The anatomy of a DQG certificate for 1,2,3-trioxolane (C₂H₄O₃), (10e, 10o)

The model geometry is Cs, with these bond lengths in Å: C1–C2 1.56; C1–O3, C2–O1 1.41; O1–O2, O2–O3 1.41; C1–H1, C2–H4 1.10; C1–H2, C2–H3 1.09. Angles: O3–C1–C2 103°, O2–O3–C1 105°, H1–C1–C2 111°, H2–C1–C2 114°. Dihedrals: H1–C1–C2–O1 −119°, H2–C1–C2–O1 115°, O3–C1–C2–O1 0°, O2–O3–C1–C2 about −27°. H is the Coulomb Hamiltonian of 10 electrons in the 10 natural orbitals of a ¹A′ CASSCF/def2-SVP solution, with 15 inner orbitals (9 a′, 6 a″) kept full. This finite model is defined by its integrals in double precision, and its lower bounds say nothing about the continuum.

Orbitals (Cs labels; main atomic weights):
1 (a′): σ(C–C, C–H); C 2s 36%, C 2p 32%, H1/H4 1s 21%
2 (a″): σ(C–O, C–H); H1/H4 1s 33%, C 2p 29%, C 2s 19%
3 (a′): σ(C–C, C–O, C–H); C 2p 57%, H1/H4 1s 20%
4 (a″): σ(C–O); O1/O3 2p 48%, C 2p 33%
5 (a′): σ(C–C, C–O); C 2p 64%, O1/O3 2p 32%
6 (a′): σ*(C–O); C 2p 39%, O1/O3 2p 27%
7 (a″): σ*(C–C, C–O); C 2s 47%, C 2p 28%
8 (a″): σ*(C1–C2); C 2p 76%
9 (a′): σ*(C1–H1, C2–H4); H1/H4 1s 53%, C 2p 28%
10 (a″): σ*(C1–H1, C2–H4); C 2p 47%, H1/H4 1s 39%

The determinant Φ with occupations |2222200000⟩ lies at −302.1843 hartree. E is H's lowest singlet eigenvalue, in millihartree (mEh) from there, and −E will be called the correlation energy. Which spin and symmetry blocks of the D, Q and G conditions carry the lower bound, and which squares hold its slack?

Energy bounds are rounded outwards (lower ones down, upper ones up). The gaps and percentages that follow come from the printed numbers, except the channels' shares in Φ and Ψ, which are rounded to add up to 100%.

⟨H⟩ is linear in the one- and two-electron density matrices (the moments), so its minimum under conditions that every state obeys is a lower bound, here certified in interval arithmetic. The minimizing moments are called the optimum. With annihilators a, occupations n = a†a and their total N, ⟨B†B⟩ ≥ 0 for any linear combination B of monomials aa (D), a†a† (Q) or a†a (G). The moments are spin-invariant, and obey the sum rules ⟨X(N − 10)⟩ = ⟨XS_z⟩ = 0 for X = 1 or a†a. So the 10 electrons form 15 singlet and 30 triplet pairs, as do the 10 holes. The singlet operators are P(p,q) = (a_p↑a_q↓ + a_q↑a_p↓)/√2, P(p,p) = a_p↑a_p↓ and C(p,q) = (a†_p↑a_q↑ + a†_p↓a_q↓)/√2, and the triplets are represented by R(p,q) = a_p↑a_q↑ and M(p,q) = a†_p↑a_q↓. Each condition thus splits into a singlet and a triplet channel, which are matrices with a row for each operator.

Full CI (9,752 ¹A′ functions) gives a state Ψ with the leading weights |2222200000⟩ 0.947, |2222000200⟩ 0.0025, |1222101100⟩ 0.0023, |2112200011⟩ 0.0020, |2221110100⟩ 0.0019, |2220220000⟩ 0.0018 and occupations 1.984, 1.980, 1.978, 1.976, 1.974, 0.025, 0.023, 0.021, 0.020, 0.019. Ψ proves E ≤ −107.92 and is numerically exact, so a lower bound's gap to that is its own slack. DQG gives E ≥ −118.37 in 1.5 s, a gap of 10.45 mEh, or 9.7% of the correlation energy.

The multipliers found write H − L = Σ w B†B, with L the bound and w ≥ 0 in mEh, up to the sum rules and the spin average. So in Φ the squares add up to −L = 118.37 mEh. These are the largest, with the leading terms of each normalized B (all such details are uncertified).
block | terms of B that annihilate Φ | its other terms | w | ⟨B†B⟩ in Φ | product
G singlet A′ | 0.39 C(5,6) + 0.30 C(4,7) + 0.29 C(3,6) + … | −0.17 C(4,4) + 0.12 C(1,1) + 0.06 C(2,2) + 0.05 C(6,5) + 0.04 C(10,4) + … | 1457 | 0.010 | 14.6
G singlet A″ | 0.49 C(4,6) − 0.30 C(5,8) − 0.28 C(2,6) + … | −0.06 C(8,5) + 0.05 C(6,4) − 0.04 C(7,1) − 0.03 C(6,2) + 0.03 C(7,3) + … | 1283 | 0.011 | 14.1
G singlet A″ | 0.28 C(9,10) + 0.27 C(1,2) − 0.27 C(5,8) + … | −0.04 C(8,5) − 0.03 C(7,1) + 0.03 C(10,3) + 0.02 C(9,2) + 0.02 C(7,3) + … | 2027 | 0.0061 | 12.4
G singlet A′ | 0.40 C(3,9) + 0.37 C(2,10) + 0.33 C(1,9) + … | −0.13 C(2,2) + 0.13 C(5,5) + 0.05 C(9,3) + 0.04 C(10,4) + 0.04 C(10,2) + … | 1084 | 0.0097 | 10.5
That is 44% of the sum.

In Ψ they add up to the gap, and the bound would be exact if every B annihilated Ψ. These are the largest there.
block | terms of B that annihilate Φ | its other terms | w | ⟨B†B⟩ in Ψ | product
G singlet A′ | 0.43 C(5,9) − 0.42 C(2,8) − 0.36 C(4,8) + … | −0.10 C(3,3) + 0.07 C(1,1) + 0.03 C(4,4) + 0.03 C(6,5) − 0.03 C(8,2) + … | 180 | 0.0030 | 0.540
G singlet A″ | 0.45 C(9,8) − 0.40 C(8,9) − 0.34 C(4,5) + … | none above 0.01 | 132 | 0.0041 | 0.541
G singlet A″ | 0.28 C(9,10) + 0.27 C(1,2) − 0.27 C(5,8) + … | −0.04 C(8,5) − 0.03 C(7,1) + 0.03 C(10,3) + 0.02 C(9,2) + 0.02 C(7,3) + … | 2027 | 0.00026 | 0.527
G singlet A′ | 0.39 C(10,8) − 0.37 C(3,5) − 0.31 C(1,5) + … | 0.06 C(3,3) − 0.04 C(1,1) − 0.02 C(2,2) − 0.02 C(8,2) + … | 139 | 0.0034 | 0.473
That is 20% of the sum.

Each channel's share of those two sums, over all its squares before rounding, and the bound without it:
channel | rows | in Φ | in Ψ | E ≥ without it | factor on the gap
D singlet | 55 | 8% | 6% | −121.60 | ×1.31
D triplet | 45 | < 1% | 3% | −118.54 | ×1.02
Q singlet | 55 | 9% | 8% | −121.54 | ×1.30
Q triplet | 45 | < 1% | 2% | −118.43 | ×1.01
G singlet | 100 | 61% | 59% | −885 | ×74.4
G triplet | 100 | 22% | 22% | −135.0 | ×2.59

Without the G singlet, the optimum violates G, for example on orbitals 1 [σ(C–C, C–H)], 2 [σ(C–O, C–H)], 3 [σ(C–C, C–O, C–H)], 4 [σ(C–O)] and 9, 10 [σ*(C1–H1, C2–H4)]. Take B₁ = a†₉↓a₁₀↓, B₂ = a†₁↑a₂↑ and B₃ = a†₄↑a₃↑.
rounded mean of | Ψ | optimum
B₁†B₁ = (1−n₉↓)n₁₀↓ = n₁₀↓ − n₉↓n₁₀↓ | 0.009 | 0.200
B₂†B₂ = (1−n₁↑)n₂↑ = n₂↑ − n₁↑n₂↑ | 0.008 | 0.156
B₃†B₃ = n₃↑(1−n₄↑) = n₃↑ − n₃↑n₄↑ | 0.012 | 0.116
B₁†B₂ = a†₁₀↓a₉↓a†₁↑a₂↑ = a†₁↑a†₁₀↓a₉↓a₂↑ | −0.002 | −0.177
B₁†B₃ = a†₁₀↓a₉↓a†₄↑a₃↑ = a†₄↑a†₁₀↓a₉↓a₃↑ | −0.002 | −0.195
B₂†B₃ = a†₂↑a₁↑a†₄↑a₃↑ = a†₂↑a†₄↑a₃↑a₁↑ | 0.000 | −0.197
For B = B₁ + B₂ + B₃, the last column gives ⟨B†B⟩ = 0.200 + 0.156 + 0.116 − 2×0.177 − 2×0.195 − 2×0.197 = −0.666, against 0.021 in Ψ.

Without the G triplet, the optimum violates G, for example on orbitals 9, 10 [σ*(C1–H1, C2–H4)]. Take B₁ = a†₁₀↑a₉↓ and B₂ = a†₉↑a₁₀↓.
rounded mean of | Ψ | optimum
B₁†B₁ = n₉↓(1−n₁₀↑) = n₉↓ − n₉↓n₁₀↑ | 0.0067 | 0.0031
B₂†B₂ = (1−n₉↑)n₁₀↓ = n₁₀↓ − n₉↑n₁₀↓ | 0.0061 | 0.0022
B₁†B₂ = a†₉↓a₁₀↑a†₉↑a₁₀↓ = −a†₉↑a†₉↓a₁₀↓a₁₀↑ | −0.0032 | −0.0058
In the last column the cross term's size exceeds the Cauchy–Schwarz limit √(0.0031×0.0022) = 0.0026. For B = B₁ + B₂, ⟨B†B⟩ = 0.0031 + 0.0022 − 2×0.0058 = −0.0063, against 0.0064 in Ψ.

Without the D singlet, the optimum violates D, for example on orbitals 5 [σ(C–C, C–O)] and 8 [σ*(C1–C2)]. Take B₁ = a₅↓a₅↑ and B₂ = a₈↓a₈↑.
rounded mean of | Ψ | optimum
B₁†B₁ = n₅↑n₅↓ | 0.9797 | 0.9823
B₂†B₂ = n₈↑n₈↓ | 0.0039 | 0.0033
B₁†B₂ = a†₅↑a†₅↓a₈↓a₈↑ | −0.0506 | −0.0693
In the last column the cross term's size exceeds the Cauchy–Schwarz limit √(0.9823×0.0033) = 0.0569. For B = B₁ + 11B₂, ⟨B†B⟩ = 0.9823 + 121×0.0033 − 22×0.0693 = −0.1430, against 0.3384 in Ψ.

Without the Q singlet, the optimum violates Q, for example on orbitals 2 [σ(C–O, C–H)], 5 [σ(C–C, C–O)] and 8 [σ*(C1–C2)]. Take B₁ = a†₈↑a†₈↓, B₂ = a†₅↑a†₅↓ and B₃ = a†₂↑a†₂↓.
rounded mean of | Ψ | optimum
B₁†B₁ = (1−n₈↑)(1−n₈↓) = 1 − n₈↑ − n₈↓ + n₈↑n₈↓ | 0.9834 | 0.9819
B₂†B₂ = (1−n₅↑)(1−n₅↓) = 1 − n₅↑ − n₅↓ + n₅↑n₅↓ | 0.0052 | 0.0049
B₃†B₃ = (1−n₂↑)(1−n₂↓) = 1 − n₂↑ − n₂↓ + n₂↑n₂↓ | 0.0031 | 0.0044
B₁†B₂ = a₈↓a₈↑a†₅↑a†₅↓ = a†₅↑a†₅↓a₈↓a₈↑ | −0.0506 | −0.0658
B₁†B₃ = a₈↓a₈↑a†₂↑a†₂↓ = a†₂↑a†₂↓a₈↓a₈↑ | −0.0120 | −0.0423
B₂†B₃ = a₅↓a₅↑a†₂↑a†₂↓ = a†₂↑a†₂↓a₅↓a₅↑ | 0.0015 | −0.0034
For B = B₁ + 7B₂ + 6B₃, the last column gives ⟨B†B⟩ = 0.9819 + 49×0.0049 + 36×0.0044 − 14×0.0658 − 12×0.0423 − 84×0.0034 = −0.3340, against 0.6234 in Ψ.

Dropping a single symmetry block of G gives these lower bounds, and factors on the gap.
symmetry | rows | singlet | triplet
A′ | 50 | −254.3 (×14.0) | −124.91 (×1.63)
A″ | 50 | −810 (×67.2) | −132.6 (×2.36)